The saturation field of a spin-½ Heisenberg strip with three sites, five squares and two hexagons per cell

Each cell n ∈ ℤ has spins aₙ, bₙ and cₙ of length ½ (ħ = 1), and

H = H₀ − h Sᶻ_total, with H₀ = Σₙ [aₙ·bₙ + aₙ·cₙ + aₙ·aₙ₊₁ + bₙ·cₙ₊₁ + cₙ·bₙ₊₁ + cₙ·aₙ₊₂].

Bracket h_sat, the least h at which the polarized state is a ground state.

Upper bounds are rounded up.

The polarized state has ⟨H₀⟩ = 1.5 per cell. A magnon (one spin lowered by a step) of momentum k costs an eigenvalue of h + T, where the Hermitian matrix T has

T_aa = −2.5 + cos k, T_bb = −1.5, T_cc = −2, T_ab = 0.5, T_ac = 0.5 (1 + e^(−2ik)), T_bc = cos k.

With u = cos k, det(h + T) = (h − 2)(h² + uh − 4h − 2u² − 1.5u + 3.5). This is h(h − 3)(h − 2) at k = 0 and (h − 2)(h² − 5h + 3) at k = π. Over all k, the largest root in h occurs at k = π. Below it a magnon lowers the energy, so h_sat ≥ h₁ = (5 + √13)/2 ≈ 4.302776.

For each spin let ν = ½ − Sᶻ and β = S⁺. Then, summing the quadratic form over sites, H = const + β†(h + T)β + V, with

V = Σₙ [ν(aₙ)ν(bₙ) + ν(aₙ)ν(cₙ) + ν(aₙ)ν(aₙ₊₁) + ν(bₙ)ν(cₙ₊₁) + ν(cₙ)ν(bₙ₊₁) + ν(cₙ)ν(aₙ₊₂)].

Every part is nonnegative at h₁, so h_sat = h₁ exactly.

For comparison, H is the sum of the translates of

K = a₂·b₂ + a₂·c₂ + a₂·a₃ + b₁·c₂ + c₁·b₂ + c₁·a₃ − h[(1/2) (aᶻ₂ + aᶻ₃ + bᶻ₁ + bᶻ₂ + cᶻ₁ + cᶻ₂)],

whose polarized state lies below all its states with 1, 2, 3 and 4 magnons beyond h ≈ 4.562, 3.626, 2.901 and 1.813 respectively (no larger number needs more than the highest of these), so h_sat ≤ 4.562. Adding to K the best terms that cancel between translates gives 4.30278.

With coupling g on cₙ·aₙ₊₂, the cluster a₁…b₃ confirms each h₁ as h_sat to 0.00001:

g | h₁ | reached at
−1 | 2.9162 | k ≈ 0.788π
0.25 | (17 + √157)/8 ≈ 3.6912 | k = π
0.5 | (9 + √43)/4 ≈ 3.8894 | k = π
1.5 | (11 + 3√7)/4 ≈ 4.7343 | k = π
2 | (6 + √19)/2 ≈ 5.1794 | k = π
3 | (7 + 3√3)/2 ≈ 6.0981 | k = π